A moment hierarchy for spins 5/2 on a truncated tetrahedron

All 12 sites have spin s = 5/2. H = Σ J Sᵢ·Sⱼ over 18 bonds:
J = 1 on the path 1–2–…–12, 1–11, 1–12, 2–4, 3–9, 5–7, 6–12, 8–10
It has 2.2×10⁹ states and 24 site symmetries. Enclose its ground-state energy E₀.

Bounds are rounded outwards (lower ones down, upper ones up). Gaps and percentages come from the printed bounds.

Luttinger–Tisza. The matrix J has det(x − J) = x²(x + 2)³(x + 1)³(x − 2)³(x − 3). Its lowest eigenvalue is −2 (3-fold), so J + μ ⪰ 0 for μ = 2. Then H + ½Σ μSᵢ² is a sum of squares, and E₀ ≥ −½Σ μ s(s+1) = −½(12×2×8.75) ≥ −105.000. With s² instead, unentangled states have ⟨H⟩ ≥ −75.000.

Or split H into solvable pieces and their symmetry images, and add up the minima. S(A) sums the spins on the sites A:
  0.5 S(1,11,12)² ≥ 0.5×(1/2)×(3/2) = 0.375; likewise S(2,3,4)², S(5,6,7)² and S(8,9,10)²
  S₁·S₂ ≥ −(5/2)×(5/2 + 1) = −8.75; likewise S₃·S₉, S₄·S₅, S₆·S₁₂, S₇·S₈ and S₁₀·S₁₁
Subtract the squares' s(s+1) terms, 6×8.75 = 52.5. So E₀ ≥ 4×0.375 − 6×8.75 − 52.5 = −103.5. Luttinger–Tisza's optimum would make 0.5 S(1,11,12)² ≈ 0.00, below its minimum.

Matrix-product states of spin 0 keeping 10, 30, 100 and 300 multiplets (12 s) certify E₀ ≤ −82.892, −86.242, −87.424 and −87.564. From below, minimize ⟨H⟩ over moments that obey ⟨O†O⟩ ≥ 0 for O in a growing span of operators, and two commutator conditions that any ground state meets. Quadratics are Sᵢ·Sⱼ, Sᵢ×Sⱼ and the symmetric traceless tensors SᵢᵃSⱼᵇ (also with i = j). Gaps are relative to the best trial energy, −87.564:
  the identity and the 12 spins, which is Luttinger–Tisza with the best μ (5 moments, <0.1 s): E₀ ≥ −105.000, gap 20%
  + quadratics on the 18 bonds (45 moments, <0.1 s): E₀ ≥ −90.666, gap 3.5%
  + quadratics on 42 pairs within distance 2 (103 moments, <0.1 s): E₀ ≥ −90.038, gap 2.8%
  + quadratics on all 66 pairs (117 moments, 0.1 s): E₀ ≥ −90.029, gap 2.8%
  + ⟨[H, Sᵢ·Sⱼ×Sₖ]⟩ = 0 (117 moments, 0.1 s): E₀ ≥ −90.016, gap 2.8%
  + ⟨[O†, [H, O]]⟩ ≥ 0 (117 moments, 0.3 s): E₀ ≥ −89.484, gap 2.2%
  + Sᵢ(Sⱼ·Sₖ) and Sᵢ·Sⱼ×Sₖ on connected sites (417 moments, 0.6 s): E₀ ≥ −88.545, gap 1.1%
So −7.3788 ≤ E₀/12 ≤ −7.2970. Entanglement gains at least −75 + 87.564 = 12.564, and the enclosure's width, 0.981, is 7.8% of that.

The quadratics gain 14.971 in reaching −90.029. That bound falls to −90.874 (6% of the gain lost) without Sᵢ·Sⱼ, falls to −102.251 (82% of the gain lost) without Sᵢ×Sⱼ and falls to −90.034 (under 1% of the gain lost) without the tensors.

Uncertified mean ⟨Sᵢ·Sⱼ⟩ in the last relaxation (trial state in brackets):
  distance 1: −7.43 (−7.36) on 6 pairs like 1–2, −3.66 (−3.62) on 12 pairs like 1–11
  distance 2: 3.00 (2.91) on 24 pairs like 1–3
  distance 3: −2.98 (−2.86) on 12 pairs like 1–5, −0.02 (−0.04) on 12 pairs like 1–7
The pieces' gap of 18% arises as the trial state's unrounded correlations give 0.5 S(1,11,12)² ≈ 2.3 against 0.375 and S₁·S₂ ≈ −7.4 against −8.75.

With ⟨H⟩ at most the trial energy, quadratics and commutators certify that in any ground state ⟨Sᵢ·Sⱼ⟩, averaged over the 12 pairs like 1–11, is in [−3.85, −3.42], out of [−8.75, 6.25]. Likewise S(S+1) ≤ 9.4, so the total spin is at most 2.